Building Bazley's bound for ¹Σ⁺, ³Σ⁺ and ³Π in LiHeH₂⁵⁺ (line with spacings R, 2R and R, R = 1.25 bohr)

Two electrons move in the continuum around fixed nuclei: He, H(1), Li and H(2) lie on a line in that order, with spacings R, 2R and R, where R = 1.25. In atomic units Ĥ = h₁ + h₂ + 1/r₁₂, with h = −∇²/2 − 2/r_He − 1/r_H(1) − 3/r_Li − 1/r_H(2). Energies omit the nuclear repulsion, 2/1.25 + 3/1.25 + 3/2.5 + 1/3.75 + 6/3.75 + 2/5 ≈ 7.467. The point group is C∞v, of whose rotations about the z axis only multiples of 45° are used to sort the states. In each of the sectors ¹Σ⁺ (totally symmetric), ³Σ⁺ and ³Π (transforming like x), the levels are E₀ ≤ E₁ ≤ …, with each multiplet counted once. Which configurations carry the lower bound on E₀?

Bounds are rounded outwards (lower ones down, upper ones up). Gaps and percentages come from the printed numbers.

The states of h below −1.58 are counted by the eigenvalues above 1 of its Birman–Schwinger kernel. Expanding that in 1540 Sturmians, with a bound on the rest, shows that eigenvalue number 16 is at most 0.981, so there are only 15: 7×σ + 3×π + δ. Gaussian orbitals |i⟩ approximate those, and 3×π + 5×σ more, marked °, allow for correlation. Bounds on their residuals prove h ≥ Σ eᵢ|i⟩⟨i| − 1.58(1 − P), where P projects on all 26. These are the main ones used below, with their radius about the centre of charge, their mean inverse distance from each kind of centre (which shows where they sit) and their e:

orbital | √⟨r²⟩ | ⟨1/r_He⟩ | ⟨1/r_H(1)⟩ | ⟨1/r_Li⟩ | ⟨1/r_H(2)⟩ | e
1σ | 1.39 | 0.27 | 0.40 | 3.00 | 0.82 | −6.251
2σ | 2.36 | 1.82 | 1.02 | 0.30 | 0.22 | −3.916
3σ | 2.04 | 0.43 | 0.55 | 0.79 | 0.97 | −3.077
4σ | 2.20 | 0.54 | 0.67 | 0.76 | 0.79 | −2.849
1π | 1.9 | 0.27 | 0.39 | 0.84 | 0.59 | −2.599
5σ | 2.1 | 0.59 | 0.80 | 0.68 | 0.40 | −2.258
2π | 2.4 | 0.56 | 0.62 | 0.39 | 0.30 | −2.094
6σ | 3.0 | 0.47 | 0.46 | 0.39 | 0.29 | −1.770
3π | 2.9 | 0.43 | 0.42 | 0.43 | 0.42 | −1.642
4π° | 2.1 | 0.38 | 0.45 | 1.08 | 0.53 | −1.389
8σ° | 2.6 | 0.28 | 0.35 | 1.41 | 1.16 | −1.366
9σ° | 2.6 | 1.09 | 1.16 | 0.66 | 0.57 | −1.180
5π° | 2.6 | 0.71 | 0.64 | 0.58 | 0.35 | −0.946
10σ° | 2.5 | 0.52 | 0.69 | 1.01 | 0.52 | −0.895
11σ° | 2.1 | 0.32 | 0.46 | 1.78 | 0.55 | −0.540

Without repulsion a configuration has its bare energy, the sum of its e. A state with an electron outside P is only known to lie above −6.251 − 1.58 = −7.831, a ceiling on every bound from these orbitals. Bazley's projection restores part of the repulsion: by Cauchy–Schwarz, 1/r₁₂ is at least the operator that is (Q r₁₂ Q)⁻¹ on a set Q of configurations and 0 elsewhere, so that replacement lowers every level. A bound is set either by an eigenvalue of the matrix inside Q or by something left outside. Q starts from the lowest configuration. Each later step adds the lowest one outside if that holds the bound down, and otherwise the one that gains most at that step. The first few give a certificate: with their bare energies D on a diagonal and a rounded matrix M ≥ Q r₁₂ Q, completing squares in D + M⁻¹ − x leaves as many negative ones as there are eigenvalues below x. That is done with the exact M⁻¹ and shown rounded, without terms under 0.0005, and rounding M and x can leave it a little below the table's row for the same configurations. The conclusions use each table's last row, and not these short certificates.

¹Σ⁺ has 12·13/2 (σ⊗σ) + 6·7/2 (π⊗π) + 1·2/2 (δ⊗δ) = 100 configurations. From above, 256 correlated Gaussians give −10.7585, which leaves 1.7435 to recover from bare (1σ)².

added to Q | its bare energy | bound set by | E₀ ≥ | recovered
(1σ)² | −6.251 − 6.251 = −12.502 | Q's matrix | −11.130 | 78.7%
1σ 4σ | −6.251 − 2.849 = −9.100 | Q's matrix | −11.102 | 80.3%
1σ 5σ | −6.251 − 2.258 = −8.509 | Q's matrix | −11.078 | 81.7%
1σ 11σ° | −6.251 − 0.540 = −6.791 | Q's matrix | −11.060 | 82.7%
1σ 10σ° | −6.251 − 0.895 = −7.146 | Q's matrix | −11.038 | 84.0%
1σ 8σ° | −6.251 − 1.366 = −7.617 | Q's matrix | −11.018 | 85.1%
1σ 9σ° | −6.251 − 1.180 = −7.431 | Q's matrix | −11.008 | 85.7%
all 100 |  | Q's matrix | −10.932 | 90.0%

For the first three, with x = −11.082:

rows of M | rows of M⁻¹, to four decimals | diagonal of D + M⁻¹ − x
0.730  −0.192  −0.144 | 1.4349  0.1579  0.1191 | 0.0149
−0.192  2.081  −0.446 | 0.1579  0.5185  0.1091 | 2.5005
−0.144  −0.446  2.327 | 0.1191  0.1091  0.4580 | 3.0310

The quadratic form is about 3.031(v₃ + 0.039v₁ + 0.036v₂)² + 2.497(v₂ + 0.062v₁)² + 0.0008v₁². Outside Q nothing is below 1σ 2σ at −10.167, so E₀ ≥ −11.082, against the table's −11.078.

³Σ⁺ has 12·11/2 (σ⊗σ) + 6·5/2 (π⊗π) = 81 configurations. From above, 256 correlated Gaussians give −9.8577, which leaves 0.3093 to recover from bare 1σ 2σ.

added to Q | its bare energy | bound set by | E₀ ≥ | recovered
1σ 2σ | −6.251 − 3.916 = −10.167 | Q's matrix | −9.885 | 91.2%
1σ 4σ | −6.251 − 2.849 = −9.100 | Q's matrix | −9.882 | 92.1%
1σ 3σ | −6.251 − 3.077 = −9.328 | Q's matrix | −9.880 | 92.8%
2σ 3σ | −3.916 − 3.077 = −6.993 | Q's matrix | −9.879 | 93.1%
1σ 5σ | −6.251 − 2.258 = −8.509 | Q's matrix | −9.878 | 93.4%
1σ 6σ | −6.251 − 1.770 = −8.021 | Q's matrix | −9.877 | 93.8%
2σ 8σ° | −3.916 − 1.366 = −5.282 | Q's matrix | −9.877 | 93.8%
all 81 |  | Q's matrix | −9.876 | 94.1%

For the first three, with x = −9.881:

rows of M | rows of M⁻¹, to four decimals | diagonal of D + M⁻¹ − x
3.542  −0.355  0.339 | 0.2908  0.0399  −0.0465 | 0.0048
−0.355  2.118  −0.402 | 0.0399  0.4988  0.1053 | 1.2798
0.339  −0.402  1.776 | −0.0465  0.1053  0.5958 | 1.1488

The quadratic form is about 1.280(v₂ + 0.031v₁ + 0.082v₃)² + 1.140(v₃ − 0.044v₁)² + 0.0014v₁². Outside Q nothing is below 1σ 5σ at −8.509, so E₀ ≥ −9.881, against the table's −9.880.

³Π has 12·6 (σ⊗π) + 6·1 (π⊗δ) = 78 configurations. From above, 256 correlated Gaussians give −8.1762, which leaves 0.6738 to recover from bare 1σ 1π.

added to Q | its bare energy | bound set by | E₀ ≥ | recovered
1σ 1π | −6.251 − 2.599 = −8.850 | 1σ 2π | −8.345 | 74.9%
1σ 2π | −6.251 − 2.094 = −8.345 | Q's matrix | −8.240 | 90.5%
1σ 4π° | −6.251 − 1.389 = −7.640 | Q's matrix | −8.224 | 92.9%
1σ 5π° | −6.251 − 0.946 = −7.197 | Q's matrix | −8.222 | 93.2%
4σ 1π | −2.849 − 2.599 = −5.448 | Q's matrix | −8.219 | 93.6%
1π 5σ | −2.599 − 2.258 = −4.857 | Q's matrix | −8.217 | 93.9%
4σ 4π° | −2.849 − 1.389 = −4.238 | Q's matrix | −8.216 | 94.1%
all 78 |  | Q's matrix | −8.203 | 96.0%

For the first three, with x = −8.225:

rows of M | rows of M⁻¹, to four decimals | diagonal of D + M⁻¹ − x
1.621  −0.330  −0.407 | 0.6694  0.0746  0.1485 | 0.0444
−0.330  3.122  −0.081 | 0.0746  0.3290  0.0304 | 0.2090
−0.407  −0.081  1.875 | 0.1485  0.0304  0.5669 | 1.1519

The quadratic form is about 1.152(v₃ + 0.129v₁ + 0.026v₂)² + 0.208(v₂ + 0.340v₁)² + 0.0012v₁². Outside Q nothing is below 1σ 3π at −7.893, so E₀ ≥ −8.225, against the table's −8.224.

Taking out of the full Q every configuration with an orbital of one symmetry lowers the bounds by:

orbitals | ¹Σ⁺ | ³Σ⁺ | ³Π
σ | 1.570 (to bare (1σ)²) | 0.291 (to bare 1σ 2σ) | 0.647 (to bare 1σ 1π)
π | 0.031 | under 0.001 | 0.647 (to bare 1σ 1π)
δ | under 0.001 | unused | 0.002

The full bounds took 27 s. In the vector that attains each (uncertified), the slack comes from the projected repulsion and from replacing h by e. Those two parts reach from the unrounded bound up to that vector's own true energy, and so need not add up to the gap to the Gaussians' upper bound. That gap is also given relative to the ionization energy (the ion's ground energy, from a separate trial function, less this level's upper bound: −6.238 + 10.758 = 4.520 for ¹Σ⁺, −6.238 + 9.857 = 3.619 for ³Σ⁺, −6.238 + 8.176 = 1.938 for ³Π).

sector | leading weights | true − projected repulsion | ⟨h₁ + h₂⟩ − bare | gap
¹Σ⁺ | (1σ)² 0.981, 1σ 4σ 0.0089, 1σ 5σ 0.0035 | 1.6542 − 1.4915 = 0.1627 | 0.0330 | 0.1735 (3.8%)
³Σ⁺ | 1σ 2σ 0.996, 1σ 3σ 0.0018, 1σ 4σ 0.0011 | 0.2887 − 0.2883 = 0.0004 | 0.0177 | 0.0183 (0.51%)
³Π | 1σ 1π 0.846, 1σ 2π 0.133, 1σ 4π° 0.016 | 0.5665 − 0.5544 = 0.0121 | 0.0322 | 0.0268 (1.4%)